Weighted clusters for the spin-1/2 ring-exchange model on a six-coordinated tetragonal net, J = (1, 0.3), K = 1

Spins 1/2 sit on an infinite six-coordinated tetragonal net. Its 3D cell has two sites (A1, A2), and A2(−1,0,0) is A2 shifted by (−1,0,0) cells. Each cell's six bonds form two symmetry classes:
class 1, J₁ = 1: A1–A2, A1–A2(−1,0,0), A1–A2(−1,−1,0), A1–A2(0,−1,−1) (making a connected net)
class 2, J₂ = 0.3: A1–A1(0,0,1), A2–A2(0,0,1) (making chains)
H = Σ J Sᵢ·Sⱼ + K Σ R counts each bond once, with K = 1 and ħ = 1. Each cell has a term R on the rings A1–A1(0,0,1)–A2(−1,−1,1)–A2(−1,−1,0), A1–A1(0,0,1)–A2(−1,0,1)–A2(−1,0,0), A1–A1(0,0,1)–A2(0,−1,0)–A2(0,−1,−1) and A1–A1(0,0,1)–A2(0,0,1)–A2. It is the cyclic permutation of the four spins plus its inverse. Bound the ground-state energy per site, e.

Bounds are rounded outwards (lower ones down, upper ones up). Unless stated otherwise, gaps and percentages come from the printed numbers.

Let c₁, c₂ be the means of ⟨S·S⟩ over each class and r that of ⟨R⟩ over the rings. Then e = 2c₁ + 0.3 c₂ + 2r. One bond has S·S = −3/4, 1/4 at total spin 0, 1, with levels −0.75, 0.25 in class 1; −0.225, 0.075 in class 2. R lies between −2 and 2. Term by term, e ≥ −2 × 0.75 − 0.225 − 2 × 2 = −5.7250.

Any state bounds e from above. These repeat a unit along the given cell vectors, perhaps with commuting or disjoint gates on top, so that interval arithmetic can evaluate them on the infinite lattice.
optimized unit | repeated by | e ≤
eight unentangled spins | (1,1,0) (1,−1,−1) (0,0,2) | −0.9630
one 16-site cluster | (1,1,0) (1,−1,1) (1,−1,−3) | −1.3193
one 16-site cluster joined by four 4-site gates | (1,1,0) (1,−1,1) (1,−1,−3) | −1.4513

For Anderson's cluster bound, spread one cell's total couplings, 4 for c₁, 0.6 for c₂ and 4 for r, over the matching terms in a cluster, to make an operator W. Averaged over its symmetry copies, ⟨W⟩ = 2e in the ground state, so e ≥ λ/2 for its lowest eigenvalue λ. The weights can be tuned, and other terms added with weights that cancel over equivalent places, since neither changes that average. These are six of 48 clusters tried with tuned weights, each the best trade-off of bound and simplicity in its size range, except V, picked as a weaker contrast:
I, a class-1 bond with four of its ten neighbours: A1, A2, A1(0,0,1), A2(0,0,−1), A1(0,0,−1), A2(0,0,1)
II, a class-2 bond with six of its ten neighbours: A1, A1(0,0,1), A2(−1,−1,0), A2(−1,−1,1), A2(0,−1,0), A2(−1,0,1), A2(−1,0,0), A2(0,−1,−1)
III, a pentagon with six of its 18 neighbours: A1, A2, A1(1,0,0), A2(0,−1,0), A1(0,0,1), A2(0,0,1), A2(0,−1,−1), A1(1,0,1), A1(1,0,−1), A2(0,0,−1), A2(0,−1,1)
IV, a pentagon with eight of its 18 neighbours: A1, A2, A1(1,0,0), A2(0,−1,0), A1(0,0,1), A2(0,0,1), A2(0,−1,−1), A1(1,0,1), A1(1,0,−1), A2(0,0,−1), A2(0,−1,1), A1(0,0,−1), A1(0,0,2)
V, A1 with its six neighbours and six further sites: A1, A1(0,0,1), A1(0,0,−1), A1(0,0,2), A1(0,0,−2), A2, A2(−1,0,0), A2(−1,−1,0), A2(0,−1,−1), A2(0,−1,0), A2(0,0,−1), A2(−1,0,1), A2(−1,−1,−1)
VI, a class-2 bond with its ten neighbours and four further sites: A1, A1(0,0,1), A1(0,0,−1), A1(0,0,2), A2, A2(0,−1,0), A2(−1,−1,0), A2(−1,0,1), A2(−1,0,0), A2(0,0,1), A2(0,−1,−1), A2(−1,−1,1), A2(0,0,−1), A2(0,−1,1), A2(−1,−1,−1), A2(−1,0,2)

The table has certified lower bounds on e, with the number of free weights in brackets. The gap is from a row's best bound to the best trial state's energy, relative to 1.9513, that state's depth below the infinite-temperature energy 0.5.
cluster | sites | bonds by class | equal weights | tuned weights | added pair terms | added four-site terms | gap | seconds
I | 6 | 3+4 | −4.3642 | −4.3622 (2) | none free | none free | 149% | <0.1
II | 8 | 6+4 | −3.8123 | −3.6563 (6) | −3.6433 (11) | −3.6373 (31) | 112% | 0.3
III | 11 | 10+7 | −3.0020 | −2.8769 (9) | −2.8650 (22) | not run | 72% | 0.5
IV | 13 | 12+9 | −2.7636 | −2.6707 (12) | −2.6533 (33) | not run | 62% | 3
V | 13 | 8+8 | −3.4007 | −3.1373 (3) | −3.1013 (9) | −2.8471 (47) | 72% | 4
VI | 16 | 12+11 | −2.8244 | −2.5059 (6) | −2.4737 (17) | not run | 52% | 30
On VI, tuned weights close 23% of the gap from −2.8244 and added pair terms 2.3%.

Number the sites of VI from 1 to 16. Each row's terms share its weight evenly.
for | terms | equal weight | mean in a ground state of that W | tuned weight
c₁ | 1–5, 1–7, 2–6, 2–8 | 4/3 | −0.077 | 2.3
c₁ | 1–9, 1–11, 2–10, 2–12 | 4/3 | −0.150 | 2
c₁ | 3–13, 3–15, 4–14, 4–16 | 4/3 | −0.356 | −0.3
c₂ | 1–2 | 3/55 | 0.004 | 0.2
c₂ | 1–3, 2–4 | 6/55 | −0.018 | 1.7
c₂ | 5–10, 6–11, 7–12, 8–9 | 12/55 | −0.298 | −1.2
c₂ | 5–13, 6–14, 7–15, 8–16 | 12/55 | −0.192 | −0.1
r | 1–2–6–11, 1–2–8–9, 1–2–10–5, 1–2–12–7 | 2 | −1.149 | 2.5
r | 2–4–14–6, 2–4–16–8, 3–1–5–13, 3–1–7–15 | 2 | −1.233 | 1.5
Equal weights let c₁ be −0.356 on 3–13 but −0.077 on the equivalent 1–5. Tuning gives these two terms the weights −0.075 and 0.58, and both means become −0.129 in a mixture of the tuned W's lowest states. For total Sᶻ = 0, 1, 2, 3, 4, W's lowest levels are −5.0123, −5.0123, −5.0123, −4.9871, −4.9226, and no other sector goes below the least of them. With these rounded weights, interval Cholesky factorization proves W ≥ −5.0123, so e ≥ −2.5062. The table's −2.5059 comes from a separate certificate, with the weights tuned to seven decimals.

That optimum still tells apart operators that the lattice makes equivalent. Added terms equalize the sets (a), (b) and (c) in turn, each the best of up to four tried, using five of the eleven further free weights.
set | added terms | mean just before its turn | weight
(a) | S·S on 5–12, 6–9, 7–10, 8–11 | 0.009 | 0.24
(a) | S·S on 5–15, 6–16, 7–13, 8–14 | −0.089 | −0.24
(b) | S·S on 5–7, 6–8 | −0.036 | −0.35
(b) | S·S on 9–11, 10–12 | 0.034 | 0.18
(b) | S·S on 13–15, 14–16 | 0.053 | 0.17
(c) | S·S on 5–6, 5–8, 6–7, 7–8 | −0.038 | −0.31
(c) | S·S on 5–9, 5–11, 6–10, 6–12, 7–9, 7–11, 8–10, 8–12 | −0.001 | −0.01
(c) | S·S on 9–13, 9–15, 10–14, 10–16, 11–13, 11–15, 12–14, 12–16 | 0.043 | 0.32
The nine earlier weights are now 1.86, 2.5, −0.36, 0.32, 1.49, −1.02, −0.19, 2.42, 1.58. With this rounding, W ≥ −4.9570, so e ≥ −2.4785, a gain of 0.0277. With unrounded weights, the three steps bring 41%, 28% and 31% of the gain. The table's −2.4737 comes from a separate certificate, with all 17 free weights tuned to seven decimals.

The best lower bound is the table's entry for VI with added pair terms, whose certificate isn't printed. So −2.4737 ≤ e ≤ −1.4513, which is 0.4883 to 1.5107 below the unentangled state's −0.9630. Diagonalizing 20 sites with periods (1,2,0) (1,0,2) (1,−1,−2) gives an uncertified −1.7945.
uncertified mean | optimum of cluster VI | best trial state | difference × coefficient in e
c₁ | −0.1278 | −0.0811 | 0.0934
c₂ | −0.1409 | −0.0468 | 0.0282
r | −1.0879 | −0.6375 | 0.9008
The last column adds up to 1.0224, which is cluster VI's gap.

Retuning cluster IV, without added terms, at other values of K gives these bounds, beside its uncertified means:
K | e ≥ | c₁ | c₂ | r
0.25 | −1.0399 | −0.27 | −0.12 | −0.93
0.5 | −1.5510 | −0.22 | −0.13 | −1.08
0.75 | −2.1035 | −0.19 | −0.13 | −1.12
1.25 | −3.2454 | −0.16 | −0.13 | −1.15
1.5 | −3.8247 | −0.15 | −0.14 | −1.16
2 | −4.9902 | −0.14 | −0.14 | −1.17
Used as a trial state at another K, the original ground state has energy e + (2r)(K − 1), which can't be below that row's bound. Since e ≤ −1.4513, K = 2 gives r ≥ (−4.9902 + 1.4513)/2 ≥ −1.770 and K = 0.25 gives r ≤ (−1.0399 + 1.4513)/(−1.5) ≤ −0.274.